Frustrating spins 1 on a trigonal bipyramid without equatorial bonds

All 5 sites have spin s = 1. H = Σ J Sᵢ·Sⱼ over 6 bonds:
J = 1 on 1–5, 2–5, 3–5
J = −1 on 1–4
J = x on 2–4, 3–4
As x rises from 0, bound the first point x* at which the ground state's total spin changes.

Bounds are rounded outwards (lower ones down, upper ones up), and the intercepts and slopes of the states' lines are rounded up. Percentages come from the printed bounds.

Write H = A + xB. For x ≤ 0, Lieb–Mattis applies to the sublattices {1,2,3,4} and {5}, of spins 4×1 = 4 and 1, so S = 3. Let E be the lowest energy with S = 3, and F that of the other 5 sectors. Certified diagonalization (<0.1 s) gives, at x = 0:
S | multiplets | energy ≥ | slope ⟨B⟩ ≤
0 | 6 | −3.001 | −2.999
1 | 15 | −3.792 | −2.416
2 | 15 | −4.379 | −0.798
3 | 10 | −4.933 | 1.857
4 | 4 | −1.946 | 1.876
5 | 1 | 1.999 | 2.001

Split B into solvable pieces, with S(…) summing spins:
  S₄·S(2,3) ≥ −1×(2 + 1) = −3
So B ≥ −3. By Weyl, F ≥ −4.379 − 3x while E's state at x = 0 gives E ≤ −4.932 + 1.857x, so x* ≥ 0.553/4.857 ≥ 0.113.

E and F are concave, so they lie above their chords and below their states' lines ⟨A⟩ + x⟨B⟩. The spin holds while one of E's lines is under F's chords, and has changed once one of F's lines is under E's chords. A coarse scan first finds the spin changed at x = 0.5, so start there.
x = 0.5: E ≥ −4.056 with line −4.848 + 1.587x, and F ≥ −5.098 (S = 1) with line −3.72 − 2.753x.
  −4.932 + 1.857x minus F's chord is −0.553 at 0 and 1.0945 at 0.5, so x* ≥ 0.5×0.553/1.6475 ≥ 0.167.
  S = 2's line from x = 0, −4.378 − 0.798x, minus E's chord is 0.555 at 0 and −0.721 at 0.5, so x* ≤ 0.5×0.555/1.276 ≤ 0.218.
x = 0.2: E ≥ −4.567 with line −4.925 + 1.793x, and F ≥ −4.558 (S = 2) with line −4.361 − 0.98x.
  [0, 0.2] is safe: at worst, at 0.2, −4.566 < −4.558.
  −4.925 + 1.793x minus F's chord is −0.0084 at 0.2 and 1.0695 at 0.5, so x* ≥ 0.2 + 0.3×0.0084/1.0779 ≥ 0.2023.
  −4.361 − 0.98x minus E's chord is 0.01 at 0.2 and −0.795 at 0.5, so x* ≤ 0.2 + 0.3×0.01/0.805 ≤ 0.2038.
x = 0.2044: E ≥ −4.5591 with line −4.925 + 1.7911x, and F ≥ −4.5617 (S = 2) with line −4.3605 − 0.9835x.
  −4.925 + 1.7911x minus F's chord is −0.00878 at 0.2 and 0.00280084 at 0.2044, so x* ≥ 0.2 + 0.0044×0.00878/0.01158084 ≥ 0.2033.
  −4.3605 − 0.9835x minus E's chord is 0.0098 at 0.2 and −0.0024274 at 0.2044, so x* ≤ 0.2 + 0.0044×0.0098/0.0122274 ≤ 0.2036.

So 0.2033 ≤ x* ≤ 0.2036. The width is 0.15% of the lower end, and Weyl's bound reached 56% of that end. To first order in x, S = 2 would cross at (−4.379 + 4.933)/(1.857 + 0.798) ≈ 0.209. Classical spins start to cant near 0.200. Further diagonalization finds a ground state with S = 2 at x = 0.204; S = 1 at x = 0.5, 1, 1.5, 2, 3, 5 and 10.